Three charges in a plane, odd under reflection: from a local energy fitted at a few configurations to a proof

Particles 1, 2 and 3 move in the xy plane with masses 1, 1 and 4 and charges −1, −1 and 2, and their centre of mass is at rest. The distances of 1 and 2 from 3 are a and b, and from each other u. Throughout, ∇² stands for Σ∇ᵢ²/mᵢ and ∇f·∇g for Σ∇ᵢf·∇ᵢg/mᵢ, summed over the moving particles. E is the lowest level with orbital angular momentum 0 whose spatial wave function is odd under y → −y. In units with ħ = 1, in which the Coulomb energy of unit charges at unit distance is 1,
  H = −∇²/2 + V, with V = −2/a − 2/b + 1/u.
A large variational calculation gives E ≈ −1.01339 (computed), and the continuum for this symmetry starts at −32/45 (the symmetry rules out s orbitals). The task is to prove a lower bound without a basis set.

Use Hylleraas's coordinates s = a + b, t = a − b and u. Let p = ab, and let c = (a² + b² − u²)/(2ab) be the cosine of the angle at 3. So V = 1/u − 2s/p, and the configurations are |t| ≤ u ≤ s. The Cartesian coordinates x₁, y₁, x₂, y₂ are measured from 3. The lowest state is unique and has no nodes beyond those that its symmetry forces, so it is χ times a function of s, t and u that is even in t, where χ = x₁y₂ − y₁x₂. As ∇²χ = 0, ∇²(χf) = χΔf, where Δf = ∇²f + 2∇χ·∇f/χ. Then
  |∇s|² = 5/2 + c/2, |∇t|² = 5/2 − c/2, |∇u|² = 2, ∇s·∇t = 0, ∇s·∇u = s(1 − c)/u, ∇t·∇u = t(1 + c)/u, Δs = 15s/(4p), Δt = −15t/(4p), Δu = 6/u.

The local energy of φ = χ exp(−S) is
  W = Hφ/φ = V + ΔS/2 − |∇S|²/2.
For any state ψ of this form, integration by parts gives ⟨ψ|H − W|ψ⟩ = ∫|∇ψ − ψ∇φ/φ|²/2 ≥ 0, so E ≥ inf W (Barta's inequality). Here S must be finite inside the region. It may have cusps, but no kink across a surface, which would add a delta function to W. It is easy to choose the coefficients that maximize the lowest W on a sample of configurations, but that proves nothing, since the optimum tends to push W down wherever it is not sampled. So minimize W numerically to find a counterexample, a simple configuration where W is lower, add it to the sample, and optimize again. The coefficients are rounded one at a time, optimizing the rest again. Rounding can lower W a little. The final bound is a round number just below inf W, and its gap to E comes from the printed numbers. Where W can diverge, the constraint is that its leading coefficient is not negative. Limits are for ε → 0⁺.

Take S = αs + βu + γt²/u + δ/(20 + s + u) + ηt²/(5 + u²), for which
  ∂S/∂s = α − δ/(20 + s + u)²,
  ∂S/∂t = 2γt/u + 2ηt/(5 + u²),
  ∂S/∂u = β − γt²/u² − δ/(20 + s + u)² − 2ηt²u/(5 + u²)²,
  ΔS = −4γt²(1 + c)/u³ − 2γt²/u³ + (6β + 5γ)/u + 15αs/(4p) − 15γt²/(2up) − γc/u − 6δ/(u(20 + s + u)²) − 15δs/(4p(20 + s + u)²) + 9δ/(20 + s + u)³ + 4δs(1 − c)/(u(20 + s + u)³) + δc/(20 + s + u)³ + 5η/(5 + u²) − 15ηt²/(2p(5 + u²)) − ηc/(5 + u²) − 8ηt²(1 + c)/(5 + u²)² − 16ηt²/(5 + u²)² + 16ηt²u²/(5 + u²)³.
The last three terms of S were picked by scanning about 55 simple ones, with constants sized from the variational wave function. That scan already optimized S over all configurations, and proved E ≥ −1.09 with
  S = 0.84s − 0.05u − 0.114t²/u − 50/(20 + s + u) + 0.1t²/(5 + u²).
Here the coefficients are found again from a sample, and the known optimum's gap to E sets how finely to round, and when to stop.

Begin with a sample of typical configurations, drawn at random from the variational wave function and moved to the nearest points of a coarse grid:
  s = 6, t = 4, u = 5 (84° apart as seen from 3): W ≈ −2.2 + 2.25α + 0.6β − 2.32γ − 0.00274δ − 0.4203η − (1.129α + 0.4782β − 0.3061γ − 0.001673δ − 0.08502η)² − (0.8782β + 0.2395γ − 0.0009139δ − 0.02253η)² − (1.579γ + 0.2632η)²
  s = 5, t = 1, u = 3 (71° apart as seen from 3): W ≈ −1.333 + 1.563α + β + 0.4336γ − 0.002955δ + 0.08024η − (1.155α + 0.4811β − 0.05346γ − 0.002087δ − 0.01473η)² − (0.8767β + 0.07159γ − 0.001118δ + 0.009377η)² − (0.7γ + 0.15η)²
  s = 4, t = 2, u = 3 (80° apart as seen from 3): W ≈ −2.333 + 2.5α + β − 1.355γ − 0.004455δ − 0.3381η − (1.137α + 0.4888β − 0.2173γ − 0.00223δ − 0.05986η)² − (0.8724β + 0.2066γ − 0.001197δ + 0.02054η)² − (1.34γ + 0.2871η)²
  s = 10, t = 2, u = 8 (104° apart as seen from 3): W ≈ −0.7083 + 0.7813α + 0.375β + 0.2305γ − 0.000664δ + 0.02598η − (1.09α + 0.7169β − 0.04481γ − 0.001251δ − 0.009637η)² − (0.6972β + 0.02367γ − 0.0004828δ − 0.001576η)² − (0.5689γ + 0.06596η)²
  s = 8, t = 2, u = 4 (53° apart as seen from 3): W ≈ −0.8167 + α + 0.75β + 0.0375γ − 0.001514δ − 0.01818η − (1.183α + 0.3381β − 0.08452γ − 0.001486δ − 0.02453η)² − (0.9411β + 0.1897γ − 0.0009191δ + 0.01267η)² − (0.9588γ + 0.1826η)²
  s = 4, t = 1, u = 3 (94° apart as seen from 3): W ≈ −1.8 + 2α + β + 0.4049γ − 0.003744δ + 0.0759η − (1.111α + 0.6403β − 0.07115γ − 0.002402δ − 0.0196η)² − (0.7681β + 0.04967γ − 0.001054δ + 0.005418η)² − (0.7381γ + 0.1582η)²

Round 1. The best coefficients for the sample are about η = −1.1, δ = 250, γ = 0.076, β = 0.17 and α = 1.108, and the lowest W in it is then −1.005. That is above the computed E, so W must be lower somewhere else.
A counterexample is s = ε + ε², t = ε, u = ε (both at 3, in line on the same side of 3), where
  ε²W → 15α/4 − 15γ/2 − 3δ/320 − 4.
With these coefficients that is −2.8, so W → −∞. Add it to the sample.

Round 2. The best coefficients for the sample are about η = 0.23, δ = 130, γ = −0.202, β = 0.11 and α = 0.988, and the lowest W in it is then −1.032.
A counterexample is s = ε, t = 0, u = ε (both at 3, in line on opposite sides of 3), where
  εW → 15α/2 + 3β + 3γ − 21δ/800 − 7.
With these coefficients that is −3.3, so W → −∞. Add it to the sample.

Round 3. The best coefficients for the sample are about η = −0.21, δ = −53, γ = −0.06, β = −0.1 and α = 0.815, and the lowest W in it is then −1.073.
A counterexample is s = 1/ε + ε, t = 1/ε, u = 1/ε (particle 2 at 3, particle 1 far away, in line on the same side of 3), where
  εW → 3.75α − 7.5γ − 4.
With these coefficients that is −0.49, so W → −∞. Add it to the sample.

Round 4. The best coefficients for the sample are about η = 0.074, δ = −41, γ = −0.11, β = −0.039 and α = 0.85, and the lowest W in it is then −1.078.
A counterexample is s = 0.2, t = 0, u = 0.2 (in line on opposite sides of 3), where
  W ≈ −35 + 37.5α + 15β + 15γ − 0.12521δ + 0.59524η − (α + β − 0.0048058δ)².
With these coefficients that is −1.198. Add it to the sample.

Round 5. The best coefficients for the sample are about η = 0.08, δ = −42, γ = −0.11, β = −0.037 and α = 0.85, and the lowest W in it is then −1.079.
A counterexample is s = 0.5, t = 0, u = 0.5 (in line on opposite sides of 3), where
  W ≈ −14 + 15α + 6β + 6γ − 0.04676δ + 0.5714η − (α + β − 0.004535δ)².
With these coefficients that is −1.130. Add it to the sample.

Round 6. The best coefficients for the sample are about η = 0.087, δ = −44, γ = −0.11, β = −0.038 and α = 0.85, and the lowest W in it is then −1.081.
A counterexample is s = 2/ε, t = 1/ε, u = 1/ε (both far away, in line on the same side of 3), where
  W → −3α²/2 − β² − 2βγ − γ².
With these coefficients that is −1.106. Add it to the sample.

Round 7. The best coefficients for the sample are about η = 0.099, δ = −50, γ = −0.115, β = −0.054 and α = 0.8373, and the lowest W in it is then −1.080.
A counterexample is s = 90 + ε, t = 90, u = 90 (particle 2 at 3, in line on the same side of 3), where
  εW → 15α/4 − 15γ/2 − 3δ/32000 − 135η/1621 − 4.
With these coefficients that is −0.0012, so W → −∞. Add it to the sample.

Round 8. The best coefficients for the sample are about η = 0.1, δ = −50, γ = −0.115, β = −0.052 and α = 0.838, and the lowest W in it is then −1.081.
A counterexample is s = 1, t = 0, u = 1 (in line on opposite sides of 3), where
  W ≈ −7 + 7.5α + 3β + 3γ − 0.02094δ + 0.5η − (α + β − 0.004132δ)².
With these coefficients that is −1.104. Add it to the sample.

Round 9. The best coefficients for the sample are about η = 0.11, δ = −51, γ = −0.115, β = −0.049 and α = 0.839, and the lowest W in it is then −1.083.
No configuration is much lower now. With S = 0.839s − 0.049u − 0.115t²/u − 51/(20 + s + u) + 0.11t²/(5 + u²), the inequality W ≥ −1.09, with its denominators cleared, was verified rigorously for all configurations by Bernstein subdivision. That proves E ≥ −1.09, which leaves a gap of 0.077 to the computed E. This bound is the same as the one that the scan had already proved. Without rounding, the lowest W in the sample could reach −1.081 (computed). So no coefficients can give more than about that, and the rest of the gap needs more terms.